Zero-point energy of ¹²⁷I⁷⁹Br from local energies

The ¹Σ⁺ state of ¹²⁷I⁷⁹Br, not rotating, is modelled in cm⁻¹ on the whole line by

H = −0.7795 d²/dx² + V, V = 22330y² + 300y³ + 400y⁴, y = 1 − e⁻ˣ < 1.

Here x = 1.5(r − 2.496) for a bond length r in Å, and the reduced mass 48.659 u gives the kinetic coefficient K = 0.7795. V was fitted to CCSD(T)/def2-TZVPP energies from 2.30 to 2.80 Å (rms error 1 cm⁻¹ about its unrounded minimum) and made to keep a single well outside that range; the rounded numbers define H.

Enclose the lowest eigenvalue E₀, and test the spectroscopic formulas for ¹²⁷I⁷⁹Br against it. All claims are about this model, not about experiment.

Bounds, including any figure marked "at least", are rounded outwards (lower ones down, upper ones up). Slacks and percentages come from the printed numbers.

Expanding, V = 22330(x² − 0.9866x³ + 0.5811x⁴ + …). Perturbation theory then gives levels Y₀₀ + ωₑ(v + ½) − ωₑxₑ(v + ½)², with ωₑ = 2√(0.7795·22330) = 263.8653823, ωₑxₑ = 0.7431102 and Dunham's constant Y₀₀ = 0.0038964.

A Morse curve D(y − η)² has levels (2v + 1)√(KD)(1 − η) − K(v + ½)². With D = 22276.9 and η = −2.7×10⁻⁵, V minus that curve is about −1.624×10⁻⁵ − 1.203y + 53.1y² + 300y³ + 400y⁴, which is at least −0.007 (lowest at y = 0.010). So

E₀ ≥ √(0.7795·22276.9)·1.000027 − 0.7795/4 − 0.007 ≥ 131.57.

For A = d/dx + W(y), H = K A†A + U with U = V − KW² + K(1 − y)dW/dy, so E₀ ≥ min U. A linear W repeats the Morse comparison. A term wy² in W would cancel the 300y³ at w ≈ 1.14, and keeps U bounded below for |w| < √(400/0.7795) = 22.7. Take

W = −0.49328 + 169.258y + 1.14y²,
U ≈ 131.74694 + 0.004032y − 2.227y² − 0.8155y³ + 399y⁴.

U has minima 131.74374 at y = −0.053 and 131.74392 at y = 0.053, so E₀ ≥ 131.7437. That removes 96% of the Morse bound's slack. It is still 0.0071 under the best upper bound below, 131.7507893. In an uncertified grid solution the discarded K⟨A†A⟩ accounts for under 10⁻⁵ cm⁻¹, and the rest is the mean of U above the bound.

From above, take φ = exp(−168.81x − 169.3e⁻ˣ). Integrating by parts, 338.6⟨yⁿ⁺¹⟩ = (0.98 − n)⟨yⁿ⟩ + n⟨yⁿ⁻¹⟩, so ⟨y⟩ = 0.002894, ⟨y²⟩ = 0.00295316632, ⟨y³⟩ = 8.1994×10⁻⁶ and ⟨y⁴⟩ = 2.61162×10⁻⁵. The kinetic energy is 0.7795·168.81/2, and

E₀ ≤ ⟨H⟩ ≈ 65.7936975 + 65.9442038 + 0.0024598 + 0.0104465, at most 131.750808.

The local energy Hφ/φ ≈ 131.782 − 2.639y − 12.41y² + 300y³ + 400y⁴ has variance σ² = 0.014446. Also V ≥ 22270y², which puts E₁ above 393.5. Temple's inequality, E₀ ≥ ⟨H⟩ − σ²/(E₁ − ⟨H⟩), then lowers ⟨H⟩ by 0.014446/(393.5 − 131.750808) ≈ 0.0000552, to E₀ ≥ 131.750752.

Now multiply φ by a polynomial F(y). Any positive ψ gives Barta's bound E₀ ≥ min Hψ/ψ, which is the factorization with W = −ψ′/ψ; a linear program chooses F for it. Temple's bound uses the F of lowest energy (Ritz's). Each slack is the distance below 131.7507893, relative to the anharmonic shift |E₀ − ωₑ/2| = 0.182.

degree ≤ | Barta | slack | Temple | slack | Ritz (upper) | time
0 | 115.86 | 8730% | 131.750752 | 0.020% | 131.750808 | 200 ms
2 | 131.62 | 72% | 131.750757 | 0.018% | 131.750806 | 300 ms
4 | 131.738 | 7.0% | 131.7507891 | 0.00011% | 131.7507893 | 400 ms
6 | 131.75057 | 0.12% | 131.7507892 | 5.5×10⁻⁵% | 131.7507893 | 600 ms
8 | 131.7507855 | 0.0021% | 131.7507892 | 5.5×10⁻⁵% | 131.7507893 | 1.3 s

Barta's certificate for degree ≤ 6 is F = 1 + 0.0033385y + 0.020309y² − 0.3626y³ − 0.654y⁴ − 0.486y⁵ + 0.48y⁶. Its local energy dips to 131.750587 at y = −0.104, 131.750576 at y = −0.008 and 131.750576 at y = 0.085, while φ has an rms width of 0.054 in y. Sturm's theorem shows that neither F nor (H − 131.75057)(Fφ)/φ has a root with y ≤ 1.

Barta's bound passes Temple's for φ alone at degree 8. For ¹²⁷I⁷⁹Br the best enclosure is 131.7507892 ≤ E₀ ≤ 131.7507893 cm⁻¹. Hence ωₑ/2 = 131.933 is too high by at least 0.18, ωₑ/2 − ωₑxₑ/4 = 131.74691 is too low by at least 0.0038 and ωₑ/2 − ωₑxₑ/4 + Y₀₀ = 131.7508100 is too high by at least 2.0×10⁻⁵.

Gaps and ratios use the printed bounds unless stated. Intermediate decimals and uncertified values are each rounded from full precision. The final lower bound is the table's at degree 6, and the worked certificates are lower rungs.